Frenkel–Kontorova chain in the potential 1.5(1 − cos x) + 0.4(1 − cos 3x)

An infinite classical chain has atoms at real positions xᵢ, measured as phases of the substrate (radians in H), and H = Σ [W(xᵢ₊₁ − xᵢ) + V(xᵢ)], with W(d) = (d − a)²/2 and V(x) = 1.5(1 − cos x) + 0.4(1 − cos 3x). Bound the least energy per site, E₀, over all configurations and mean spacings, for a = 40°, 65°, 100°, 125°, 135° and 165°.

Bounds are rounded outwards (lower ones down, upper ones up). Gaps come from the printed bounds.

Give the link from x to y the energy W(y − x) + (V(x) + V(y))/2 + u(y) − u(x). For any bounded u the last two terms telescope, so the cheapest link bounds E₀ from below. The symmetry (x, y) → (−y, −x) allows an odd u, so take u = Σ bₘ sin mx, with m = 1 to n. A linear program chooses the bₘ, and interval arithmetic on a refined grid, with a bound on the curvature between its points, proves each minimum. By periodicity only |y − x − a| ≤ π matters.

For a = 40°, the trial state, from a search of periodic ones, has every x = 0°. It gives E₀ ≤ 0.24370, while states with mean steps of 51.4° and 60° lie 344% and 402% higher (such comparisons use unrounded energies, and omit rivals with periods over 7 sites, which can lie closer or slightly lower). With u = 0 a cheapest link runs from about −9° to 9°, and changes sin x by 0.31, which a chain cannot do on average. Percentages are relative to the upper bound.

n | bₘ | lower bound | gap
0 | – | 0.135 | 45%
1 | 0.7 | 0.24369 | 0.0041%

For a = 65°, the trial state has every x = 0°. It gives E₀ ≤ 0.64351, while states with mean steps of 51.4° and 60° lie 69% and 81% higher. With u = 0 a cheapest link runs from about −15° to 15°, and changes sin x by 0.52.

n | bₘ | lower bound | gap
0 | – | 0.354 | 45%
1 | 1.14 | 0.64349 | 0.0031%

For a = 100°, the trial state takes x = 14.1°, 109.6°, 250.4°, 345.9° and repeats 360° further on, a mean step of 90°. It gives E₀ ≤ 1.36641, while states with mean steps of 72° and 60° lie 1.3% and 2.8% higher. With u = 0 a cheapest link runs from about −25° to 25°, and changes sin x by 0.85.

n | bₘ | lower bound | gap
0 | – | 0.817 | 40%
1 | 0.58 | 1.214 | 11%
2 | 0.6035, 0.1453 | 1.35761 | 0.64%
3 | 0.595, 0.106, 0.034 | 1.36199 | 0.32%
5 | not listed | 1.36616 | 0.018%

For a = 125°, the trial state takes x = 107°, 253°, 360° and repeats 360° further on, a mean step of 120°. It gives E₀ ≤ 1.40709, while states with mean steps of 102.9° and 90° lie 5.3% and 9.3% higher. With u = 0 a cheapest link runs from about −103° to 6°, and changes sin x by 1.1.

n | bₘ | lower bound | gap
0 | – | 1.045 | 26%
1 | 0.36 | 1.40449 | 0.18%

For a = 135°, the trial state takes x = 0°, 107°, 253° and repeats 360° further on, a mean step of 120°. It gives E₀ ≤ 1.43755, while states with mean steps of 102.9° and 144° lie 8.8% and 9.0% higher. With u = 0 a cheapest link runs from about −107° to 8°, and changes sin x by 1.1.

n | bₘ | lower bound | gap
0 | – | 1.099 | 24%
1 | 0.318 | 1.4209 | 1.2%
2 | 0.2937, −0.0458 | 1.4261 | 0.80%
3 | 0.3419, −0.0425, 0.0738 | 1.43752 | 0.0021%

For a = 165°, the trial state takes x = −17.5°, 122.2° and repeats 360° further on, a mean step of 180°. It gives E₀ ≤ 1.54558, while states with mean steps of 154.3° and 144° lie 2.6% and 4.9% higher. With u = 0 a cheapest link runs from about −117° to 14°, and changes sin x by 1.1.

n | bₘ | lower bound | gap
0 | – | 1.342 | 13%
1 | 0.159 | 1.5141 | 2.0%
2 | 0.135, −0.093 | 1.5263 | 1.2%
3 | 0.151, −0.109, −0.027 | 1.5348 | 0.70%
5 | not listed | 1.54514 | 0.028%

The lower bounds took 4 s.